Landau levels with both Rashba and Dresselhaus coupling

An electron in the continuum plane has H = ½π² + 0.4(σ_xπ_y − σ_yπ_x) + ½(σ_xπ_x − σ_yπ_y), with π = p + (−y, x) for a field B = 2, Pauli matrices σ and ħ = m = e = 1. With n the Landau index, the parity (−1)ⁿσ_z is conserved. Enclose E, the third Landau level of parity −1.

Bounds, including intermediate ones, are rounded outwards (lower ones down, upper ones up). Relative gaps and percentages come from the printed numbers.

The state (n, σ_z) has energy 2(n + ½). The Rashba term joins (n, ↑) to (n + 1, ↓), with the squared element 2·2·0.4²(n + 1) = 0.64(n + 1). The Dresselhaus term joins (n, ↓) to (n + 1, ↑), with (n + 1). The sector is a chain with energies aᵢ and bonds bᵢ from i to i + 1:
i | n, spin | aᵢ | bᵢ²
0 | 0, ↓ | 1 | 1
1 | 1, ↑ | 3 | 1.28
2 | 2, ↓ | 5 | 3
3 | 3, ↑ | 7 | 2.56
4 | 4, ↓ | 9 | 5
5 | 5, ↑ | 11 | 3.84
6 | 6, ↓ | 13 | 7
7 | 7, ↑ | 15 | 5.12
8 | 8, ↓ | 17 | 9
9 | 9, ↑ | 19 | 6.4

Cutting the chain gives upper bounds. For lower bounds, Cauchy–Schwarz trades each bond b of the tail for shifts −w and −b²/w of its two sites. If the tail then stays above ε, there are at most as many levels below ε as negative pivots dᵢ = aᵢ − ε − bᵢ²/dᵢ₊₁.

Keep 4 sites, with w alternating between 0.7 and 0.86 from b₃ on. Site 4 becomes 9 − 0.86 − 2.56/0.7 ≥ 4.48, and site 5 becomes 11 − 0.7 − 5/0.86 ≥ 4.48. Every two sites these rise by 2.2 and 1.7. At ε = 4.46:
  d₃ = 2.54 − 0.7 ≈ 1.84
  d₂ = 0.54 − 3/1.84 ≈ −1.090435
  d₁ = −1.46 + 1.28/1.090435 ≈ −0.28616
  d₀ = −3.46 + 1/0.28616 ≈ 0.035
With two negative pivots, E ≥ 4.46. The plain cut at ε = 4.66 has
  d₃ = 2.34
  d₂ = 0.34 − 3/2.34 ≈ −0.942
  d₁ = −1.66 + 1.28/0.942 ≈ −0.301
  d₀ = −3.66 + 1/0.301 ≈ −0.34
With three negative pivots, E ≤ 4.66.

Keep 8 sites, with w alternating between 0.44 and 0.64 from b₇ on. Site 8 becomes 17 − 0.64 − 5.12/0.44 ≥ 4.723636, and site 9 becomes 19 − 0.44 − 9/0.64 ≥ 4.497500. Every two sites these rise by 1.1 and 0.88. At ε = 4.463920:
  d₇ = 10.53608 − 0.44 ≈ 10.09608
  d₆ = 8.53608 − 7/10.09608 ≈ 7.842742
  d₅ = 6.53608 − 3.84/7.842742 ≈ 6.0464553
  d₄ = 4.53608 − 5/6.0464553 ≈ 3.70914922
  d₃ = 2.53608 − 2.56/3.70914922 ≈ 1.84589477
  d₂ = 0.53608 − 3/1.84589477 ≈ −1.08914807
  d₁ = −1.46392 + 1.28/1.08914807 ≈ −0.28868953
  d₀ = −3.46392 + 1/0.28868953 ≈ 0.0000089
With two negative pivots, E ≥ 4.463920. The plain cut at ε = 4.463934 has
  d₇ = 10.536066
  d₆ = 8.536066 − 7/10.536066 ≈ 7.8716814
  d₅ = 6.536066 − 3.84/7.8716814 ≈ 6.0482413784
  d₄ = 4.536066 − 5/6.0482413784 ≈ 3.7093794167
  d₃ = 2.536066 − 2.56/3.7093794167 ≈ 1.8459236035
  d₂ = 0.536066 − 3/1.8459236035 ≈ −1.089136687
  d₁ = −1.463934 + 1.28/1.089136687 ≈ −0.28869125
  d₀ = −3.463934 + 1/0.28869125 ≈ −0.000026
With three negative pivots, E ≤ 4.463934.

In exact arithmetic, with gaps relative to the cyclotron energy 2:
sites | first w | lower | upper | relative gap | seconds
3 | 1.8 | 4.3 | 5.6 | 0.65 | 0.03
4 | 0.7 | 4.46 | 4.66 | 0.10 | 0.04
5 | 0.83 | 4.463 | 4.501 | 0.019 | 0.03
6 | 0.51 | 4.4637 | 4.4672 | 0.0018 | 0.04
8 | 0.44 | 4.463920 | 4.463934 | 7.0e-6 | 0.04
10 | 0.41 | 4.463920526 | 4.463920547 | 1.1e-8 | 0.04

The eigenstate's weights on sites 0 to 7 are about 0.0251, 0.3017, 0.3255, 0.2866, 0.0533, 0.0073, 4.6e-4 and 3.1e-5 (uncertified). They give ⟨σ_z⟩ ≈ 0.191. Second-order perturbation theory from site 2 gives 5 + 1.28/2 − 3/2 ≈ 4.140, which is below the best lower bound by 16% of 2.

The first three levels of each parity:
parity | level | lower | upper
+1 | 1 | 0.65376 | 0.65377
+1 | 2 | 2.46050 | 2.46051
+1 | 3 | 4.71184 | 4.71185
−1 | 1 | 0.53369 | 0.53370
−1 | 2 | 2.72283 | 2.72284
−1 | 3 | 4.46392 | 4.46393
The ground level has parity −1, and the first gap lies between 0.12006 and 0.12008.